Building the Kantorovich potential of four electrons on 10 sites of a square lattice

A finite lattice model has four electrons, at most one per site. The sites are A (0,0), B (1,0), C (2,0), D (0,1), E (1,1), F (2,1), G (0,2), H (1,2), J (2,2), K (0,3):

  A B C
  D E F
  G H J
  K

The screened pair energy 100 exp(−r/5)/r is rounded to w = 82, 53, 34, 29, 20, 18, 17, 13 at squared distances r² = 1, 2, 4, 5, 8, 9, 10, 13. The mean occupations are ρ = A 0.2, B 0.4, C 0.2, D 0.5, E 0.9, F 0.4, G 0.4, H 0.6, J 0.3, K 0.1. A plan is a mixture of configurations (lists of occupied sites) with these means, and V is the least mean repulsion of any plan. No quantum state with these occupations has less.

The pair energies are
   B  C  D  E  F  G  H  J  K
A 82 34 82 53 29 34 29 20 18
B    82 53 82 53 29 34 29 17
C       29 53 82 20 29 34 13
D          82 34 82 53 29 34
E             82 53 82 53 29
F                29 53 82 20
G                   82 34 82
H                      82 53
J                         29

Given any potential u on the sites, call a configuration's repulsion minus its sum of u its net energy. If c is the lowest of the 210 net energies, averaging gives V ≥ c + Σ u_i ρ_i. Start from u = 0. The lowest configuration is ACJK, so V ≥ c = 34 + 20 + 18 + 34 + 13 + 29 = 148.

If every lowest configuration has at most k electrons in a set S, but ρ(S) > k, raising u on S by δ gains δ(ρ(S) − k), until a fuller configuration ties. Each step scans many sets for an S with a large gain. It lists the configurations that are lowest, then one that ties with them soonest and its present net energy.
1. S = BEFGH has ρ = 2.7 but gets none from ACJK. AFHK has 2 there, at 202, so δ = 54/2 = 27. Now u = (0, 27, 0, 0, 27, 27, 27, 27, 0, 0), c = 148, V ≥ 220.9.
2. S = DEH has ρ = 2 but gets at most 1 from ACJK, AFHK. CDHK has 2 there, at 211 − 27 = 184, so δ = 36. Now u = (0, 27, 0, 36, 63, 27, 27, 63, 0, 0), c = 112, V ≥ 256.9.
3. S = DEGHJ has ρ = 2.7 but gets at most 2 from AFHK, CDHK. BDHJ has 3 there, at 280 − 27 − 36 − 63 = 154, so δ = 42. Now u = (0, 27, 0, 78, 105, 27, 69, 105, 42, 0), c = 28, V ≥ 286.3.
4. S = ABCEFH has ρ = 2.7 but gets 2 from BDHJ, CDHK. CDEH has 3 there, at 328 − 78 − 105 − 105 = 40, so δ = 12. Now u = (12, 39, 12, 78, 117, 39, 69, 117, 42, 0), c = 4, V ≥ 294.7.
5. S = EF has ρ = 1.3 but gets at most 1 from BDHJ, CDEH, CDHK, CEGH. DEFH has 2 there, at 386 − 78 − 117 − 39 − 117 = 35, so δ = 31. Now u = (12, 39, 12, 78, 148, 70, 69, 117, 42, 0), c = −27, V ≥ 304.
6. S = BEK has ρ = 1.4 but gets 1 from CDEH, CEGH, DEFH. BEGJ has 2 there, at 280 − 39 − 148 − 69 − 42 = −18, so δ = 9. Now u = (12, 48, 12, 78, 157, 70, 69, 117, 42, 9), c = −36, V ≥ 307.6.
7. S = ABCEF has ρ = 2.1 but gets 2 from BEGJ, CDEH, CEGH, CEHK, DEFH. AEFG has 3 there, at 280 − 12 − 157 − 70 − 69 = −28, so δ = 8. Now u = (20, 56, 20, 78, 165, 78, 69, 117, 42, 9), c = −52, V ≥ 308.4.
8. S = ABDK has ρ = 1.2 but gets at most 1 from AEFG, AEFH, BEGJ, CDEH, CEGH, CEHK, DEFH. BEHK has 2 there, at 297 − 56 − 165 − 117 − 9 = −50, so δ = 2. Now u = (22, 58, 20, 80, 165, 78, 69, 117, 42, 11), c = −54, V ≥ 308.8.
9. S = ADGHJK has ρ = 2.1 but gets 2 from AEFG, AEFH, BEGJ, BEHK, CDEH, CEHK, DEFH. AEGJ has 3 there, at 247 − 22 − 165 − 69 − 42 = −51, so δ = 3. Now u = (25, 58, 20, 83, 165, 78, 72, 120, 45, 14), c = −60, V ≥ 309.1.
10. S = ABD has ρ = 1.1 but gets at most 1 from AEFG, AEFH, AEGJ, AEHK, BEGJ, BEHK, CDEH, CEHK, DEFH. BDFH has 2 there, at 280 − 58 − 83 − 78 − 120 = −59, so δ = 1. Now u = (26, 59, 20, 84, 165, 78, 72, 120, 45, 14), c = −61, V ≥ 309.2.

The lowest configurations can now be mixed into ρ, and such a plan attains the bound:
probability | configuration | repulsion | sum of u
0.3 | BEGJ | 82 + 29 + 29 + 53 + 53 + 34 = 280 | 341
0.2 | CDEH | 29 + 53 + 29 + 82 + 53 + 82 = 328 | 389
0.2 | DEFH | 82 + 34 + 53 + 82 + 82 + 53 = 386 | 447
0.1 | AEFG | 53 + 29 + 34 + 82 + 53 + 29 = 280 | 341
0.1 | AEHK | 53 + 29 + 18 + 82 + 29 + 53 = 264 | 325
0.1 | BDFH | 53 + 53 + 34 + 34 + 53 + 53 = 280 | 341
Hence V = 0.3·280 + 0.2·328 + 0.2·386 + 0.1·280 + 0.1·264 + 0.1·280 = 309.2, which is 90.74 below the mean field, Σ_{i<j} w_ij ρ_i ρ_j = 399.94. Relative to that 90.74, the gap was 178% initially, 58% after step 2, 5.7% after step 5, 0.44% after step 8 and 0.11% after step 9.